Zero-point isotope shift between ²⁴Mg¹⁴N and ²⁶Mg¹⁴N

The ⁴Σ⁻ state of ²⁴Mg¹⁴N, not rotating and with electron spin ignored, is modelled in cm⁻¹ on the whole line by

H = −6.17768 d²/dx² + V, V = 8450y² − 100y³ − 600y⁴ − 400y⁵, y = 1 − e⁻ˣ < 1.

Here x = 1.8(r − 2.087) for a bond length r in Å, and the reduced mass 8.8413 u gives the kinetic coefficient K = 6.17768. V was fitted to B3LYP/def2-TZVPP energies from 1.83 to 2.63 Å (rms error 2 cm⁻¹ about its unrounded minimum) and made to keep a single well outside that range; the rounded numbers define H.

For ²⁶Mg¹⁴N (reduced mass 9.09916 u) V is the same and K = 6.00261. With E(K) the lowest eigenvalue, bound Δ = E(6.17768) − E(6.00261), and the rms spread of r in ²⁴Mg¹⁴N. All claims are about this model, not about experiment.

Bounds, including derived ones and any figure marked "at least", are rounded outwards (lower ones down, upper ones up). Percentages of Δ come from the printed bounds, and ⟨V⟩ is the printed upper bound less the kinetic energy.

Sturm's theorem gives V ≥ 7350y², a Morse curve, so at each K used below

E(K) ≥ √(7350K) − K/4.

This is 211.5 for ²⁴Mg¹⁴N and 208.5 for ²⁶Mg¹⁴N. The state exp(−px − be⁻ˣ) has kinetic energy Kp/2. For ²⁴Mg¹⁴N, p = 36.39 and b = 36.9 give 112.402888 and ⟨V⟩ ≈ 114.187984, so E ≤ 226.590872, with energy variance 0.3718. For ²⁶Mg¹⁴N, p = 36.89 and b = 37.4 give 110.718141 and ⟨V⟩ ≈ 112.665407, so E ≤ 223.383548, with energy variance 0.3995. From V ≥ 7300y², the next levels are at least 623.1 and 614.4. Temple's inequality subtracts 0.3718/396.51 and 0.3995/391.02, leaving the lower bounds 226.589933 and 223.382525.

Subtracting gives −12 ≤ Δ ≤ 19 with the Morse bound, which does not even fix the sign. But H is linear in K, so E(K) is concave, and the slope Δ/0.17507 lies between those of chords reaching a distance h further out on either side, to fictitious masses. Errors in E are then multiplied by 0.17507/h, while curvature costs more as h grows. With h = 3, the Morse formula gives E(9.17768) ≥ 257.4 and E(3.00261) ≥ 147.8, so

(257.4 − 226.590872)/3 ≤ Δ/0.17507 ≤ (223.383548 − 147.8)/3, or 1.7 ≤ Δ ≤ 4.5.

The table repeats this with three grades of bound on E, each also calculated at the fictitious masses. The last multiplies the trial state by a sextic in y (6 ms per mass), which gives [226.5905688, 226.5905702] and [223.3832412, 223.3832424] for the two real ones.

Δ from | Morse | Temple | Temple, 7 functions
subtraction | [−12, 19] | [3.2063, 3.2084] | [3.2073264, 3.2073290]
h = 3 | [1.7, 4.5] | [2.86, 3.80] | [2.86, 3.80]
h = 0.9 | [−0.1, 6.1] | [3.07, 3.37] | [3.07, 3.37]
h = 0.2 | [−11, 17] | [3.15, 3.26] | [3.15, 3.26]
h = 0.06 | [−42, 47] | [3.173, 3.242] | [3.176, 3.240]
h = 0.01 | [−261, 265] | [3.164, 3.251] | [3.182, 3.233]

With the Morse bound, chords at h = 3 narrow the width from 967% of Δ to 87%. With Temple's, subtraction (0.065% of Δ) beats the best chords (2.2%, at h = 0.06). With 7 functions, subtraction (8.1×10⁻⁵% of Δ) beats the best chords (1.6%, at h = 0.01). The table's best ends give 3.2073264 ≤ Δ ≤ 3.2073290 cm⁻¹. The harmonic rule √8450·(√6.17768 − √6.00261) = 3.26067 is too high by at least 0.053; less the Morse term 0.17507/4 it is 3.21690, too high by at least 0.0095.

The slope dE/dK is ⟨−d²/dx²⟩. Chords to K = 6.17768 ± 0.006, with 11 functions, put it between 18.1828 and 18.1919, so Heisenberg's inequality gives Var x ≥ 1/(4·18.1919). In the other direction, the sum rule Σₙ(Eₙ − E₀)|x₀ₙ|² = 6.17768 gives Var x ≤ 6.17768/(E₁ − E₀). From V ≥ 7350y², E₂ ≥ 1026, and Lehmann's method with 10 functions proves E₁ − E₀ ≥ 443.024. Dividing by the scale 1.8 Å⁻¹, the rms spread of r in ²⁴Mg¹⁴N lies in [6.512, 6.561] pm. A grid solution has 6.537 pm, with 1.5% of the sum rule beyond n = 1 (both uncertified). The harmonic value 6.4596 pm is too low by at least 0.052 pm.

Gaps and ratios use the printed bounds unless stated. Intermediate decimals and uncertified values are each rounded from full precision, but the Morse term is subtracted from the harmonic rule as printed.